An SU(N) antiferromagnet on a graph of seven sites and twelve bonds

Each site has one of N colours A, B, …, and Pᵢⱼ swaps two sites. Enclose the lowest eigenvalue E₀ of
  (a) H = P₁₂ + P₁₃ + P₁₄ + P₂₃ + P₂₄ + P₂₅ + P₃₄ + P₃₅ + P₄₅ + P₄₆ + P₅₆ + P₆₇, with N = 3
  (b) H = P₁₂ + P₁₃ + 2P₁₄ + P₂₃ + 4P₂₄ + 4P₂₅ + 4P₃₄ + 4P₃₅ + P₄₅ + P₄₆ + P₅₆ + 4P₆₇, with N = 3
  (c) H = P₁₂ + 2P₁₃ + 2P₁₄ + P₂₃ + P₂₄ + P₂₅ + P₃₄ + P₃₅ + P₄₅ + P₄₆ + P₅₆ + P₆₇, with N = 3

(a) Each swap is ±1, so E₀ ≥ −12. A group of sites is classified by Young diagrams of at most N rows, written by their row lengths. The sum of the swaps of a new site with the group equals the content of the new box, its column minus its row (Jucys and Murphy). Too few colours forbid the lowest contents. All the swaps within a group add up to the sum of its contents. The swaps of two new sites with a group add up to their two contents minus their own swap, which must be 1 if their boxes share a row and −1 if they share a column. Split H into the left sides of
  (1/2)(P₁₂ + P₁₃ + P₁₄ + P₂₅ + P₃₅ + P₄₅) ≥ −3/2: adding 1 and 5 to {2, 3, 4} gives at least 1 + 2 − 1 from (1, 1, 1), 0 − 2 − 1 from (2, 1), −1 + 0 − 1 from (3)
  P₄₆ + P₅₆ + P₆₇ ≥ −2: site 6's box has content at least 1 − N = −2
  (1/2)(P₁₂ + P₁₃ + P₁₄ + P₂₃ + P₂₄ + P₃₄) ≥ −1: the narrowest diagram has contents 0, −1, −2, 1
  (1/2)(P₂₃ + P₂₄ + P₂₅ + P₃₄ + P₃₅ + P₄₅) ≥ −1: the narrowest diagram has contents 0, −1, −2, 1
The shared terms add up: 1/2 + 1/2 = 1 for P₁₂, P₁₃, P₁₄, P₂₅, P₃₅, P₄₅, P₂₃, P₂₄, P₃₄. So E₀ ≥ −11/2 = −5.5.

For an upper bound, take the antisymmetric states of colours ABC on sites 1, 2 and 3; ABC on sites 4, 5 and 6; C on site 7. A swap is −1 within a group, and between groups its mean is the chance that the two colours agree. So ⟨H⟩ = −1 − 1 + 1/3 − 1 + 1/3 + 1/3 + 1/3 + 1/3 − 1 − 1 − 1 + 1/3 = −4.

Hence −5.5 ≤ E₀ ≤ −4, a gap of 19% of the trial energy's depth below the spectrum's mean (at 4). Numerically (uncertified) E₀ ≈ −4.7580, so the upper bound has 51% of the slack.

(b) Each swap is ±1, so E₀ ≥ −28. Split H into the left sides of
  (1/2)(P₁₂ + P₁₃ + P₁₄ + P₂₅ + P₃₅ + P₄₅) ≥ −3/2: adding 1 and 5 to {2, 3, 4} gives at least 1 + 2 − 1 from (1, 1, 1), 0 − 2 − 1 from (2, 1), −1 + 0 − 1 from (3)
  2(P₂₄ + P₂₅ + P₃₄ + P₃₅) ≥ −4: adding 2 and 3 to {4, 5} gives at least 1 − 2 − 1 from (1, 1), −1 + 0 − 1 from (2)
  P₂₄ + P₃₄ + P₄₆ + P₂₅ + P₃₅ + P₅₆ ≥ −3: adding 4 and 5 to {2, 3, 6} gives at least 1 + 2 − 1 from (1, 1, 1), 0 − 2 − 1 from (2, 1), −1 + 0 − 1 from (3)
  (1/2)(P₁₂ + P₁₃ + P₁₄ + P₂₃ + P₂₄ + P₃₄) ≥ −1: the narrowest diagram has contents 0, −1, −2, 1
  (1/2)(P₂₃ + P₂₄ + P₂₅ + P₃₄ + P₃₅ + P₄₅) ≥ −1: the narrowest diagram has contents 0, −1, −2, 1
  P₁₄ + 4P₆₇ ≥ −5
Here 1 + 1/2 + 1/2 = 2 for P₁₄; 1/2 + 1/2 = 1 for P₁₂, P₁₃, P₄₅, P₂₃; 1/2 + 2 + 1 + 1/2 = 4 for P₂₅, P₃₅; 2 + 1 + 1/2 + 1/2 = 4 for P₂₄, P₃₄. So E₀ ≥ −31/2 = −15.5.

For an upper bound, take the antisymmetric states of colours ABC on sites 1, 2 and 4; AB on sites 3 and 5; AC on sites 6 and 7. So ⟨H⟩ = −1 + 1/3 + 2·(−1) + 1/3 + 4·(−1) + 4·(1/3) + 4·(1/3) + 4·(−1) + 1/3 + 1/3 + 1/4 + 4·(−1) = −43/4 = −10.75.

Hence −15.5 ≤ E₀ ≤ −10.75, a gap of 24% of the trial energy's depth below the spectrum's mean (at 28/3). Numerically E₀ ≈ −13.3958, so the upper bound has 56% of the slack.

(c) Each swap is ±1, so E₀ ≥ −14. Split H into the left sides of
  P₁₃ + P₁₄ + P₃₅ + P₄₅ ≥ −2: adding 1 and 5 to {3, 4} gives at least 1 − 2 − 1 from (1, 1), −1 + 0 − 1 from (2)
  P₄₆ + P₅₆ + P₆₇ ≥ −2: site 6's box has content at least −2
  P₁₂ + P₁₃ + P₁₄ + P₂₃ + P₂₄ + P₃₄ ≥ −2: the narrowest diagram has contents 0, −1, −2, 1
  P₂₅ ≥ −1
Here 1 + 1 = 2 for P₁₃, P₁₄. So E₀ ≥ −7.

For an upper bound, take the antisymmetric states of colours ABC on sites 1, 3 and 4; AB on sites 2 and 5; AC on sites 6 and 7. So ⟨H⟩ = 1/3 + 2·(−1) + 2·(−1) + 1/3 + 1/3 − 1 − 1 + 1/3 + 1/3 + 1/3 + 1/4 − 1 = −19/4 = −4.75.

Hence −7 ≤ E₀ ≤ −4.75, a gap of 24% of the trial energy's depth below the spectrum's mean (at 14/3). Numerically E₀ ≈ −6.0033, so the upper bound has 56% of the slack.